Stability against breakup of charges (+5, −1, −1, −1, −2) of masses (1, 1, 1, 1, 1)

Five point charges move in continuous three-dimensional space, with H = Σ pᵢ²/2mᵢ + Σᵢ<ⱼ qᵢqⱼ/rᵢⱼ and ħ = 1. Particles 1 to 5 have charges +5, −1, −1, −1, −2 and masses 1, 1, 1, 1, 1. E is the bottom of the spectrum, at zero total momentum. No exclusion principle is imposed, as if identical particles were bosons or all had different internal states. Labels such as 12 name groups of particles. Is there a bound state, and by how much?

All bounds are rounded outwards (lower ones down, upper ones up). Percentages come from the printed numbers and, except the first trial function's, are rounded down.

By the HVZ theorem the continuum starts at the lowest breakup into two fragments. A trial energy proves binding only against lower bounds on those. A fragment with no attraction counts as 0, and a pair with attraction −g/r and ν = 1/mᵢ + 1/mⱼ has −g²/(2ν). Triples are bounded below by a verified local energy (Barta) or by their pairs, and quadruples by a splitting into triples. Upper bounds come from Gaussians or from their own breakups. Rounded outwards:
12, 13, 14: g = 5, ν = 2, energy −6.25
15: g = 10, ν = 2, energy −25
123, 124, 134: [−11.507, −11.437], at least 82% below its pair 12
125, 135, 145: [−28.191, −28.127], at least 12% below its pair 15
1234: [−15.538, −15.337]
1235, 1245, 1345: [−30.381, −30.118]

The breakups, up to symmetry, are:
fragments | their charges | energy
1235 + 4 | +1, −1 | [−30.381, −30.118]
125 + 34 | +2, −2 | [−28.191, −28.127]
234 + 15 | −3, +3 | −25
1234 + 5 | +2, −2 | [−15.538, −15.337]
123 + 45 | +3, −3 | [−11.507, −11.437]
235 + 14 | −4, +4 | −6.25
2345 + 1 | −5, +5 | 0
The lowest is 1235 + 4. If the lowest breakup has oppositely charged fragments, their 1/r tail binds them. Here every breakup is of that type. So the system is bound whatever a trial function gives.

A first trial function is exp(−Σ aᵢⱼrᵢⱼ²), with a₁₂ = a₁₃ = a₁₄ = 0.43, a₁₅ = 7.0 and the rest zero. Its kinetic energy is (3/2)Σaν ≈ (3/2)(3 × 0.43 × 2 + 7.0 × 2) ≈ 24.9. Each ⟨1/r⟩ is √(8/(πΩ)), where Ω is the pair's resistance in a network of conductances aᵢⱼ: Ω₁₂ = Ω₁₃ = Ω₁₄ = 2.326, Ω₁₅ = 0.1429, Ω₂₃ = Ω₂₄ = Ω₃₄ = 4.651, Ω₂₅ = Ω₃₅ = Ω₄₅ = 2.468. The potential energy is −15 × 1.046 − 10 × 4.221 + 3 × 0.7399 + 6 × 1.016 ≈ −49.6. The total, about −24.7, is 19% short of −30.381.

Sums of such Gaussians, symmetrized and with every aᵢⱼ locally optimized as a random search adds terms, under a growing cap on their widths, give in ball arithmetic the upper bounds U. Margins are relative, and rounded down.
Gaussians | U | margin below −30.381 | below −30.118 (no proof) | seconds
1 | −26.4 | −13.2% | −12.4% | 0.02
4 | −30.6 | 0.720% | 1.60% | 0.09
12 | −31.0 | 2.03% | 2.92% | 0.5
35 | −31.113 | 2.40% | 3.30% | 1.5
100 | −31.122 | 2.43% | 3.33% | 5.9
300 | −31.123 | 2.44% | 3.33% | 34

U first passes −30.381 with four Gaussians. The system is bound, by at least 0.742. A separate splitting of H into triples gives E ≥ −31.82, so the binding energy is at most 1.71.

In the last trial state (⟨1/r⟩ is rounded so as to raise the energy, and ⟨r⟩ is uncertified):
pairs | qᵢqⱼ | ⟨1/r⟩ | ⟨r⟩ | ⟨r⟩ of the pair alone
12, 13, 14 | −5 | 1.6897 | 0.949 | 0.600
15 | −10 | 4.9077 | 0.308 | 0.300
23, 24, 34 | +1 | 1.0215 | 1.34 | –
25, 35, 45 | +2 | 1.5189 | 0.977 | –